Enclosing the natural occupation numbers of [3]dendralene

[3]Dendralene, C₆H₈, is the planar all-trans zigzag CH₂–CH–C(CH₂)–CH–CH₂, numbered 1 to 5 in that order, with C6 on C3. Its chain bonds lie in the yz plane at ±30° to +y, with the even atoms towards +z, and all its angles are 120°. Its bonds, and their symmetric copies, are C1–C2 = 1.35, C2–C3 = 1.50, C3–C6 = 1.36 and C–H = 1.09 Å. Ĥ is the Coulomb Hamiltonian of 6 π electrons (38 more are frozen) in 6 orbitals: π₁² π₂² π₃² of Hartree–Fock (RHF) in cc-pVDZ, and the 3 virtual π combinations closest to the STO-3G space. Its rounded integrals define a finite-basis problem, not the continuum one. Energies are in mEh, with totals counted from E(RHF) = −231.798 Eh. The Fock levels are π₁ −464 (33% on C3), π₂ −372, π₃ −296 (36% on C6), π₄ 195 (34% on C6), π₅ 284 and π₆ 417 (35% on C3). Percentages are uncertified weights of orbitals on atoms and, below, of vectors in excitations i → a of the RHF determinant (only the largest are listed).

ψ is the lowest of 95 ¹A₁ states (in C₂v), and n₁ ≥ … ≥ n₆ are the eigenvalues of its spin-summed one-electron density matrix. Given sharp floors L under its energy and β under the next level, bound them from the energies E and occupations of trial states φ: configuration interaction truncated by excitation rank. Bounds are rounded outwards. Widths are taken from the printed bounds; other table entries, intermediate steps and diagnostics use unrounded values.

As an exception, sums of occupations come from their rounded bounds. The margin (±) from Weyl's inequality is rounded up.

The second ¹A₁ level (29% π₃² → π₄²), rounded down, is β = 253. A verified Cholesky factorization of Ĥ − β plus a rank-one term proves that only ψ lies below it (this step needs the whole matrix, and is not timed below). A converged Temple bound gives L ≈ −79.8252. By Eckart, the angle between φ and ψ has sin²θ ≤ (E − L)/(β − L). Half of any orbital's occupation is a probability, sin²α, and no measurement separates two states by more than their angle, so α moves by at most θ. By min–max this holds for each n_k.

CISD lies 5.1647 above L, so θ ≤ arcsin √(5.1647/332.825) ≈ 0.1249. Its n₄ = 0.0874 has α = 0.2106, so ψ's lies between 2 sin²(0.2106 − θ) and 2 sin²(0.2106 + θ), in [0.014, 0.217]. Its n₃ = 1.9168 has α = 1.3653, so ψ's lies between 2 sin²(1.3653 − θ) and 2 sin²(1.3653 + θ), in [1.789, 1.988]. Weyl's inequality with the trace distance gives only n₄ = 0.0874 ± 0.250, which does not even prove it positive. The last column divides by the uncertified true n₄ = 0.104.
φ | dimension | ms to find φ | E − L | θ ≤ | true θ (uncertified) | n₃ of φ | of ψ | n₄ of φ | of ψ | width/n₄
RHF | 1 | <0.1 | 79.8 | 0.512 | 0.34 | 2 | [1.520, 2] | 0 | [0, 0.480] | 4.6
CISD | 31 | 0.3 | 5.16 | 0.125 | 0.066 | 1.9168 | [1.789, 1.988] | 0.0874 | [0.014, 0.217] | 2.0
CISDT | 64 | 0.6 | 4.87 | 0.122 | 0.063 | 1.9160 | [1.792, 1.986] | 0.0881 | [0.016, 0.214] | 1.9
CISDTQ | 89 | 0.8 | 0.0953 | 0.0170 | 0.0068 | 1.9008 | [1.885, 1.916] | 0.1038 | [0.089, 0.120] | 0.30
CISDTQ5 | 94 | 0.8 | 0.0787 | 0.0154 | 0.0060 | 1.9008 | [1.887, 1.914] | 0.1039 | [0.090, 0.118] | 0.27

With CISDTQ5's θ ≤ 0.0154:
occupation | φ's natural orbital | in φ | α | in ψ
n₁ | 100% π₁ | 1.9463 | 1.4062 | [1.935, 1.956]
n₂ | 100% π₂ | 1.9281 | 1.3800 | [1.916, 1.940]
n₃ | 100% π₃ | 1.9008 | 1.3462 | [1.887, 1.914]
n₄ | 100% π₄ | 0.1039 | 0.2299 | [0.090, 0.118]
n₅ | 100% π₅ | 0.0724 | 0.1914 | [0.061, 0.085]
n₆ | 100% π₆ | 0.0486 | 0.1565 | [0.039, 0.059]

The weak occupations, from n₄ on, add up to [0.190, 0.262], while 6 less the others gives [0.190, 0.262]. Between 0.02 and 1.98, a common rule for choosing active orbitals, lie n₁ to n₆, and provably no others. Lowering L by 0.1 would widen n₄ to [0.084, 0.126], by 1 to [0.059, 0.161] and by 10 to [0.006, 0.307].

Varying C3–C6, with new orbitals, CISDTQ5 gives:
C3–C6 | E − L | β − L | θ ≤ | n₃ of φ | of ψ | n₄ of φ | of ψ
1.20 Å | 0.0581 | 384 | 0.0123 | 1.9191 (π₃) | [1.909, 1.929] | 0.0835 (π₄) | [0.073, 0.094]
1.36 Å | 0.0787 | 333 | 0.0154 | 1.9008 (π₃) | [1.887, 1.914] | 0.1039 (π₄) | [0.090, 0.118]
1.50 Å | 0.0999 | 292 | 0.0185 | 1.8696 (π₃) | [1.850, 1.888] | 0.1355 (π₄) | [0.117, 0.155]
1.60 Å | 0.116 | 270 | 0.0208 | 1.8400 (π₃) | [1.816, 1.862] | 0.1650 (π₄) | [0.142, 0.189]